Weighted cluster bounds for the Hubbard model on the diamond chain at n = 2/9

Spin-½ electrons move on an infinite one-dimensional lattice with sites A, B and C in each cell. Each cell's bonds, with the far end's cell offset in brackets, are A–B, A–C, B–A(1), C–A(1). Coordination numbers are 4 for A, and 2 for B and C.

  H = −Σ_bonds t T_ij + Σ_sites U d_i,

with T_ij = Σ_σ (c†_iσ c_jσ + h.c.), n_i = n_i↑ + n_i↓ and d_i = n_i↑ n_i↓. Here t = 1 and U = 3. There are n = 2/9 electrons per site, or 2/3 per cell, and e is the ground-state energy per site. How well do clusters of 2 to 8 sites, and stars, bound e from below?

Bounds are rounded outwards (lower ones down, upper ones up), and levels are rounded down unless marked “about”. Unless stated otherwise, gaps and percentages come from the printed numbers.

Single bonds. Sharing each site's terms equally among its bonds writes H − μ Σ n_i, with μ = −2.8, as a sum of two-site operators h.
  4 per cell (1 = A, 2 = B): h = −T_12 + 0.75 d_1 + 1.5 d_2 + 0.7 n_1 + 1.4 n_2. Its covalent and two ionic singlets form [[2.1, −√2, −√2], [−√2, 2.15, 0], [−√2, 0, 4.3]]. With N = 0 to 4 electrons the lowest levels are 0, 1.05 − 0.05√449 ≥ −0.0095, 0.4246, 4.275 − 0.025√2441 ≥ 3.0398 and 6.45.
A cell has ⟨Σ n_i⟩ = 2/3, so e ≥ [4 × (−0.0095) − 2.8 × 2/3]/3 ≥ −0.6349.

Stars. Give each site its own terms, with μ = −2, and half of each of its bonds. Its neighbours then enter through a single orbital 2, with hopping ½√(Σt²).
  A: Σt² = 4 × 1², so h = −T_12 + 3 d_1 + 2 n_1, with lowest levels 0, 1 − √2 ≥ −0.4143, −0.7897, 4.5 − 0.5√29 ≥ 1.8074 and 7 for N = 0 to 4.
  B and C: Σt² = 2 × 1², so h = −√0.5 T_12 + 3 d_1 + 2 n_1, with lowest levels 0, 1 − 0.5√6 ≥ −0.2248, −0.4348, 4.5 − 1.5√3 ≥ 1.9019 and 7 for N = 0 to 4.
So e ≥ [−0.7897 + 2 × (−0.4348) − 2 × 2/3]/3 ≥ −0.9976.

Upper bounds come from trial states. Uncorrelated sites, filled at random so as to minimize just the on-site terms, have energy 0. A Hartree–Fock state with no appreciable local spins and about equal densities on equivalent sites gives e ≤ −0.5591. Matrix-product states of bond dimension 16, 40 and 100 give e ≤ −0.5720, −0.5733 and −0.5735. A gap is the distance from a lower bound to −0.5735, relative to the energy 0.5735 gained over the uncorrelated sites.

Anderson's clusters. Averaging a ground state over the lattice's symmetries keeps its energy and gives equivalent terms equal means. The equivalent sites are B ~ C. So if a cluster operator h has the same total coefficient, for each type of term, as one cell of H − μ Σ n_i, then 3e − (2/3)μ = ⟨h⟩, which is at least the lowest level λ of h over all sectors of particle number and Sᶻ. Each bound has its own best μ, and a cluster's means refer to a mixture of the lowest states of h with the right density. The table gives the lower bound on e when each total is shared equally, and when the shares are optimized. Sites are named by position, so B1 is site B of cell 1.
row | sites | shape | bonds | largest sector | equal weights | optimized | gap | seconds
(a) | A0 B0 C0 | path | 2 | 9 | −0.6286 | −0.6286 | 9.6% | <0.1
(b) | A0 B0 A1 | path | 2 | 9 | −0.6286 | −0.6286 | 9.6% | <0.1
(c) | A0 B0 C0 A1 | 4-ring | 4 | 36 | −0.6286 | −0.6286 | 9.6% | <0.1
(d) | A0 B0 C0 A1 B1 | 4-ring, one dangling site | 5 | 100 | −0.6417 | −0.6147 | 7.2% | 0.1
(e) | A0 B0 C0 A1 B1 C1 | 4-ring, two dangling sites | 6 | 400 | −0.6510 | −0.6074 | 5.9% | 0.4
(f) | A0 B0 C0 A1 B1 C1 A2 | two 4-rings | 8 | 1225 | −0.6305 | −0.6026 | 5.1% | 1
(g) | A0 B0 C0 A1 B1 C1 A2 B2 | two 4-rings, one dangling site | 9 | 4900 | −0.6372 | −0.6021 | 5.0% | 6
With equal weights (d), (e), (f) and (g) each lose to some smaller cluster. Optimized, (d) with 5 sites beats every equal-weight row.

Number the sites as listed, from 1. Row (d) has bonds 12 13 24 34 45. Its optimized weights, at μ = −2.38, round to
  h = −1.45(T_12 + T_13)/2 − 1.8(T_24 + T_34)/2 − 0.75 T_45 + 1.14 d_1 + 1.86 d_4 + 4.89(d_2 + d_3)/2 + 1.11 d_5 + 0.81 n_1 + 1.57 n_4 + 3.94(n_2 + n_3)/2 + 0.82 n_5.
With 0, 1, 2, … electrons the lowest levels are about 0.00, −0.257, −0.259, 0.48, 1.65, 3.88, 6.25, 8.88, 12.62, 17.74, 23.28. The proved minimum gives e ≥ [−0.2591 − 2.38 × 2/3]/3 ≥ −0.6153. A separate certificate, not shown, has less rounded coefficients, and its own minimum over all particle numbers gives −0.6147.

Row (e) has bonds 12 13 24 34 45 46. Its optimized weights, at μ = −2.44, round to
  h = −1.16(T_12 + T_13)/2 − 1.68(T_24 + T_34)/2 − 1.16(T_45 + T_46)/2 + 0.86 d_1 + 2.14 d_4 + 4.29(d_2 + d_3)/2 + 1.71(d_5 + d_6)/2 + 0.68 n_1 + 1.76 n_4 + 3.54(n_2 + n_3)/2 + 1.34(n_5 + n_6)/2.
The levels are about 0.00, −0.196, −0.195, 0.36, 1.08, 2.14, 3.57, 5.58, 7.67, 10.10, 13.59, 18.36, 23.64. The proved minimum gives e ≥ [−0.1958 − 2.44 × 2/3]/3 ≥ −0.6075. A separate certificate with less rounded coefficients gives −0.6074.

Row (g) has bonds 12 13 24 34 45 46 57 67 78. In its certificate, at μ = −2.54, h is the sum over rows of the coefficient times the average of the operators.
operators | equal share | mean at equal shares (uncertified) | optimized coefficient, rounded
T_ij, total −4:
  T_12, T_13 | 2/9 | 0.35 | −0.51
  T_24, T_34 | 2/9 | 0.61 | −1.16
  T_45, T_46 | 2/9 | 0.66 | −1.33
  T_57, T_67 | 2/9 | 0.49 | −0.84
  T_78 | 1/9 | 0.23 | −0.16
d_i on A, total 3:
  d_1 | 1/3 | 0.002 | 0.3
  d_4 | 1/3 | 0.04 | 2
  d_7 | 1/3 | 0.01 | 0.7
d_i on B and C, total 6:
  d_2, d_3 | 2/5 | 0.003 | 2.53
  d_5, d_6 | 2/5 | 0.01 | 3.36
  d_8 | 1/5 | 0.0001 | 0.11
n_i on A, total 2.54:
  n_1 | 1/3 | 0.17 | 0.33
  n_4 | 1/3 | 0.52 | 1.57
  n_7 | 1/3 | 0.28 | 0.64
n_i on B and C, total 5.08:
  n_2, n_3 | 2/5 | 0.19 | 2.12
  n_5, n_6 | 2/5 | 0.22 | 2.76
  n_8 | 1/5 | 0.05 | 0.2
The levels are about 0.00, −0.112, −0.113, 0.05, 0.27, 0.67, 1.16, 2.09, 3.15, 4.49, 6.11, 8.05, 10.28, 12.88, 15.74, 19.71, 24.24. The proved minimum gives e ≥ [−0.1131 − 2.54 × 2/3]/3 ≥ −0.6022. A separate certificate with less rounded coefficients gives −0.6021. Equal weights let ⟨T_45⟩ exceed ⟨T_78⟩ by 0.43, and the optimum brings both to about 0.46.

Reweighting (g) gains 0.0351, or 55% of its gap at equal weights. By the unrounded bounds of separate runs, reweighting only n_i gives 92% of that gain, only T_ij gives 85% and only d_i gives 37%. Reweighting all but n_i gives 89%, all but T_ij gives 97% and all but d_i gives 93%.

The gap 0.0286 of (g) splits among the terms of H by the difference of their uncertified means:
term | coefficient per site | mean in the bound | in the best trial state | part of the gap
T_ij | −4/3 | 0.4640 | 0.4426 | 0.029
d_i on A | 1 | 0.01099 | 0.01100 | 0.00001
d_i on B and C | 2 | 0.00279 | 0.00277 | −0.00004

Result: −0.6021 ≤ e ≤ −0.5735, a gap of 5.0%. The lower bound comes from the separate certificate for row (g). The best mean-field energy found, −0.5591, is too high by 0.0144 to 0.0430.